Casimir bounds for Cu₅Ni as a centred wheel with 5 spokes

Sites 1…5 are Cu²⁺ (s = 1/2); site 6 is Ni²⁺ (s = 1). H = Σ J Sᵢ·Sⱼ over 10 bonds (model values, cm⁻¹):
J = 20 on 1–2, 1–5, 1–6, 2–3, 2–6, 3–4, 3–6, 4–5, 4–6, 5–6
Bound E₀, the lowest of its 96 energies, by splitting H into solvable pieces.

Bounds are rounded outwards (lower ones down, upper ones up). Gaps, the slack and its shares come from the printed numbers.

If H is a sum of pieces, E₀ is at least the sum of their lowest eigenvalues. S(A) sums the spins on the sites A, so S(A)² = Σ s(s+1) + 2Σ Sᵢ·Sⱼ. Two such spins of sizes a and b, coupled to c (written a ⊗ b → c), have S(A)·S(B) = [c(c+1) − a(a+1) − b(b+1)]/2. Images are under the 10 symmetries generated by (2 5)(3 4) and (1 2 3 4 5).

Minimizing each bond, E₀ ≥ −5×20×(1/2)×(1/2 + 1) − 5×20×(1/2)×(1 + 1) = −175. That would need S₆·S(1…5) = −5×1 = −5, below its minimum −3.5.

A star is a site with some of its neighbours. A linear program shares the couplings among stars:
  10 S₆·S(1…5) ≥ −10×1×(5/2 + 1) = −35
  10 S₁·S(2,5,6) ≥ −10×(1/2)×(2 + 1) = −15; likewise S₂·S(1,3,6), S₃·S(2,4,6), S₄·S(3,5,6) and S₅·S(1,4,6)
Pairs in several pieces get their full J: 2×10 = 20 on 1–2, 1–6 (and pairs equivalent by symmetry). So E₀ ≥ −35 − 5×15 = −110. No weights do better: ⟨Sᵢ·Sⱼ⟩ = −0.4 on 1–2, 1–5, 2–3, 3–4, 4–5; −0.7 on 1–6, 2–6, 3–6, 4–6, 5–6 obeys all such inequalities at this energy. But it makes S(1,2,6)² = 3.5 + 2×(−0.4 − 2×0.7) = −0.1, below its minimum 0.

Adding triangles:
  (20/3) S₁·S(2,5,6) ≥ −(20/3)×(1/2)×(2 + 1) = −10; likewise S₂·S(1,3,6), S₃·S(2,4,6), S₄·S(3,5,6) and S₅·S(1,4,6)
  (10/3) S(1,2,6)² ≥ 0; likewise S(1,5,6)², S(2,3,6)², S(3,4,6)² and S(4,5,6)²
Pairs in several pieces get their full J: 3×20/3 = 20 on 1–2, 1–6 (and pairs equivalent by symmetry). Subtract the squares' s(s+1) terms, (100/3)×(3/4) + (50/3)×2 = 175/3. So E₀ ≥ −5×10 − 175/3 = −325/3. Bicliques such as S(1,3)·S(2,6) gain nothing.

S(A)², S(B)² and S(A)·S(B) commute, so mixed pieces are solvable too, bonded or not:
  20 S₆·S(1…5) + 8 S(1…5)² is least at 1 ⊗ 3/2 → 1/2: 20×(−2.5) + 8×3.75 = −20
  −8 S₁·S(3,4) + 2 S(3,4)² is least at 1/2 ⊗ 1 → 3/2: −8×0.5 + 2×2 = 0 [5 images]
Pairs in several pieces get their full J: 16 + 4 = 20 on 1–2; 16 − 2×8 = 0 on 1–3 (and pairs equivalent by symmetry). Subtract the squares' s(s+1) terms, 60×0.75 = 45. So E₀ ≥ −20 − 45 = −65.

Any state's mean energy bounds E₀ from above. A collinear state with 2, 3, 5 down frustrates 1–6, 2–3, 4–6 and gives −3×10 − 4×5 + 5 + 2×10 = −25. In a coupled state Sᵢ acts as gᵢS(A) (projection theorem), with g = 1 at first. Joining A to B adds the energy K times the product S(A)·S(B), where K = Σ J gᵢgⱼ over the bonds between them:
  Align S(1,4) to 1: g = 1/2.
  Align S(2,5) to 1: g = 1/2.
  S(1,4) with S(2,5), 1 ⊗ 1 → 1: product (2 − 2 − 2)/2 = −1, K = 3×20×(1/2)×(1/2) = 15, energy −15; g scales by 1/2 and 1/2.
  S(1,2,4,5) with S₃, 1 ⊗ 1/2 → 3/2: product (3.75 − 2 − 0.75)/2 = 0.5, K = 2×20×(1/4) = 10, energy 5; g scales by (2 + 0.5)/3.75 = 2/3 and 1/3.
  S(1…5) with S₆, 3/2 ⊗ 1 → 1/2: product (0.75 − 3.75 − 2)/2 = −2.5, K = 4×20×(1/6) + 20×(1/3) = 20, energy −50.
So E₀ ≤ −15 + 5 − 50 = −60, with S = 1/2.

method | certified E₀ | relative gap to −61.180
10 bonds | ≥ −175.000 | 186%
+ 46 stars | ≥ −110.000 | 80%
+ 5 triangles | ≥ −108.334 | 77%
+ 5 bicliques | ≥ −108.334 | 77%
6 pieces as above | ≥ −65.000 | 6.2%
SDP, ⟨O†O⟩ ≥ 0 for O linear in the spins (3 moments, <0.1 s) | ≥ −88.316 | 44%
SDP, O quadratic (12 moments, <0.1 s) | ≥ −67.332 | 10%
collinear | ≤ −25.000 | 59%
coupled | ≤ −60.000 | 1.9%
diagonalization (blocks ≤ 10, <0.1 s) | −61.181 to −61.180 | 0

Uncertified ⟨Sᵢ·Sⱼ⟩, averaged over images, in one of the degenerate ground states (coupled state in brackets): −0.112 (−0.100) on 1–2, −0.500 (−0.500) on 1–6. The last split's slack, −61.18 + 65 = 3.82, divides among its pieces by how far their means in that state (from unrounded correlations) exceed their minima:
piece | mean | minimum | share with images
−8 S₁·S(3,4) + 2 S(3,4)² | 0.764 | 0 | 100%
20 S₆·S(1…5) + 8 S(1…5)² | −20 | −20 | 0%

Diagonalization finds S = 1/2 for the ground state. It puts other total spins, led by 3/2, above −45.001, so at least 16.179 cm⁻¹ higher.